The least kinetic energy at given moments

A state of a particle in two dimensions has ⟨r²⟩ = 66/13, ⟨r⁴⟩ = 488/13, ⟨r⁶⟩ = 4656/13, ⟨r⁸⟩ = 54144/13 and ⟨r¹⁰⟩ = 741120/13. Bound the least possible value T of ‖∇ψ‖² for such a state, with ‖ψ‖ = 1.

Bounds are rounded outwards (lower ones down, upper ones up). Gaps and percentages come from the rounded numbers as printed.

Every real W(r) gives T ≥ ⟨div W − W²⟩, where div W = W′ + W/r. For W = ΣaᵢWᵢ that is a·b − a·Ma, with bᵢ = ⟨div Wᵢ⟩ and Mᵢⱼ = ⟨WᵢWⱼ⟩, and it is largest at Ma = b/2.

Take W₁ = r:
  b₁ = 2
  M₁₁ = ⟨r²⟩ = 66/13
The best field is W = 13r/66, so T ≥ ((13/66)·2)/2 = 13/66 > 0.1969.

Add W₂ = r³:
  b₂ = ⟨4r²⟩ = 264/13
  M₁₂ = ⟨r⁴⟩ = 488/13
  M₂₂ = ⟨r⁶⟩ = 4656/13
The best field is W = 74r³/2161 − 243r/4322, so T ≥ (−(243/4322)·2 + (74/2161)·(264/13))/2 = 16377/56186 > 0.2914.

Add W₃ = r⁵:
  b₃ = ⟨6r⁴⟩ = 2928/13
  M₁₃ = ⟨r⁶⟩ = 4656/13
  M₂₃ = ⟨r⁸⟩ = 54144/13
  M₃₃ = ⟨r¹⁰⟩ = 741120/13
The best field is W = −722r⁵/234049 + 21602r³/234049 − 125379r/468098, so T ≥ (−(125379/468098)·2 + (21602/234049)·(264/13) − (722/234049)·(2928/13))/2 > 0.3219.

The given moments are those of ψ = (1 + r²)φ with φ = e^(−r²/4), as follows from ⟨rⁿ⁺²⟩/⟨rⁿ⟩ = n + 2 under φ². In those averages
  norm = ⟨r⁴ + 2r² + 1⟩ = 8 + 4 + 1 = 13
  kinetic = ⟨r⁶/4 − 3r⁴/2 + 9r²/4⟩ = 12 − 12 + 9/2 = 9/2
so T ≤ (9/2)/13 = 9/26 < 0.3462.

So 0.3219 ≤ T ≤ 0.3462, a gap of 7.0% of the upper bound. The successive lower bounds 0.1969, 0.2914 and 0.3219 reach 57%, 84% and 93.0% of it.